Temple and Lehmann bounds for a sum of two powers in the s wave

In the continuum in three dimensions, H = −∇² + V(r) (ħ = 1, mass ½), with V(r) = r² − 0.2/√r. Bound the lowest level E with ℓ = 0, using N-term polynomials in r times r e^(−1.25r) or in r² times r e^(−0.5r²) as reduced radial functions. Errors are relative to the kinetic energy.

Bounds are rounded outwards (lower ones down, upper ones up), and Temple's parameter ρ is rounded down. Errors and the gap come from the printed numbers.

Temple's bound, E ≥ ⟨H⟩ − σ²/(ρ − ⟨H⟩) with σ² = ⟨H²⟩ − ⟨H⟩², follows from (H − E)(H − ρ) ≥ 0. It needs a ρ above ⟨H⟩ and no higher than the rest of this sector's spectrum. Interval arithmetic shows V ≥ 246.1415 − 0.0000418275/sinh²(0.065r) − 246.41045 sech²(0.065r). That Pöschl–Teller potential, a constant plus α²s(s − 1)/sinh²(αr) − α²b(b + 1) sech²(αr) with α = 0.065, s = 0.99 and b = 241, adds −α²(b − s − 2n)² to that constant for n nodes. It therefore has its second level at 246.1415 − (0.065·238.01)² ≈ 6.800, so take ρ = 6.8. For reference, node counting gives 2.79489377 < E < 2.79489378, with a kinetic energy near 1.53. The tables give the N-term Ritz upper bound, that state's variance and Temple bound, and Lehmann's lower bound. Brackets give errors from the middle of the node count's interval.

For u = r e^(−1.25r), Hu/u = 2.5/r − 0.2/√r − 1.5625 + r². ⟨1/r⟩ = 5/4 = 1.25, ⟨1/√r⟩ = 3√10 √π/16 ≈ 1.05094 and ⟨r²⟩ = 1.92, so ⟨H⟩ ≈ 3.27231. The square is 6.25/r² − 1/r^(3/2) − 7.7725/r + 0.625/√r + 2.44140625 + 5r − 0.4r^(3/2) − 3.125r² + r⁴, so ⟨H²⟩ ≈ 19.5313 − 1.7516 − 9.7156 + 0.6568 + 2.4414 + 6.0000 − 0.5885 − 6.0000 + 9.2160 ≈ 19.790 and σ² ≈ 9.082. Temple subtracts 9.082/3.528 ≈ 2.574.
With u normalized and ru added, the matrices of 1, H and H² are S ≈ [[1, 1.2], [1.2, 1.92]], H ≈ [[3.27231, 4.25481], [4.25481, 9.92174]] and G ≈ [[19.7898, 19.6837], [19.6837, 86.5588]]. From the unrounded entries, Ritz's equation is λ² − 12.4855λ + 29.9242 ≈ 0. Lehmann's bound, the best Temple bound in the span, is the root below ρ of det(G − ρH − λ(H − ρS)), here λ² − 31.4438λ + 31.6051 ≈ 0.
N | Ritz | its σ² | its Temple bound | Lehmann
1 | 3.28 (32%) | 9.082 | 0.69 (138%) | 0.69 (138%)
2 | 3.24 (29%) | 11.01 | 0.14 (174%) | 1.03 (115%)
3 | 2.98 (12%) | 3.26 | 2.12 (44%) | 2.51 (19%)
4 | 2.828 (2.2%) | 1.28 | 2.50 (19%) | 2.708 (5.7%)
6 | 2.813 (1.2%) | 0.998 | 2.56 (15%) | 2.746 (3.2%)
8 | 2.7963 (0.092%) | 0.135 | 2.762 (2.1%) | 2.7874 (0.49%)
At N = 8 (70 ms), the Ritz state's innermost 1% of probability carries 52% of σ², and its outermost 1% carries 38%.

For u = r e^(−0.5r²), Hu/u = 3 − 0.2/√r. ⟨1/√r⟩ ≈ 1.02276567, so ⟨H⟩ ≈ 2.79544687. The square is 0.04/r − 1.2/√r + 9, so ⟨H²⟩ ≈ 0.0451352 − 1.2273188 + 9.0000000 ≈ 7.8178164 and σ² ≈ 0.0032932. Temple subtracts 0.0032932/4.0046 ≈ 0.0008224.
Adding r²u gives S ≈ [[1, 1.5], [1.5, 3.75]], H ≈ [[2.79545, 4.24431], [4.24431, 16.6747]] and G ≈ [[7.81782, 12.2155], [12.2155, 88.8543]]. From the unrounded entries, Ritz's equation is λ² − 9.6164629λ + 19.066044 ≈ 0. Lehmann's is λ² − 9.7924666λ + 19.556367 ≈ 0.
N | Ritz | its σ² | its Temple bound | Lehmann
1 | 2.79545 (0.036%) | 0.00329 | 2.79462 (0.018%) | 2.79462 (0.018%)
2 | 2.795014 (0.0079%) | 0.00160 | 2.79461 (0.019%) | 2.79463 (0.017%)
3 | 2.794944 (0.0033%) | 0.00105 | 2.79468 (0.014%) | 2.79468 (0.014%)
4 | 2.794921 (0.0018%) | 0.000775 | 2.79472 (0.011%) | 2.79473 (0.011%)
6 | 2.794906 (0.00080%) | 0.000510 | 2.79477 (0.0081%) | 2.79477 (0.0081%)
8 | 2.7949001 (0.00041%) | 0.000380 | 2.794805 (0.0058%) | 2.794805 (0.0058%)
At N = 8 (70 ms), the Ritz state's innermost 1% of probability carries 71% of σ², and its outermost 1% carries 4%. The node count's ρ = 6.82 would take Lehmann's bound to 2.794819 (0.0049%).

With ρ = 6.8, the tables give at best 2.794805 ≤ E ≤ 2.7949001, a gap of 0.0062%.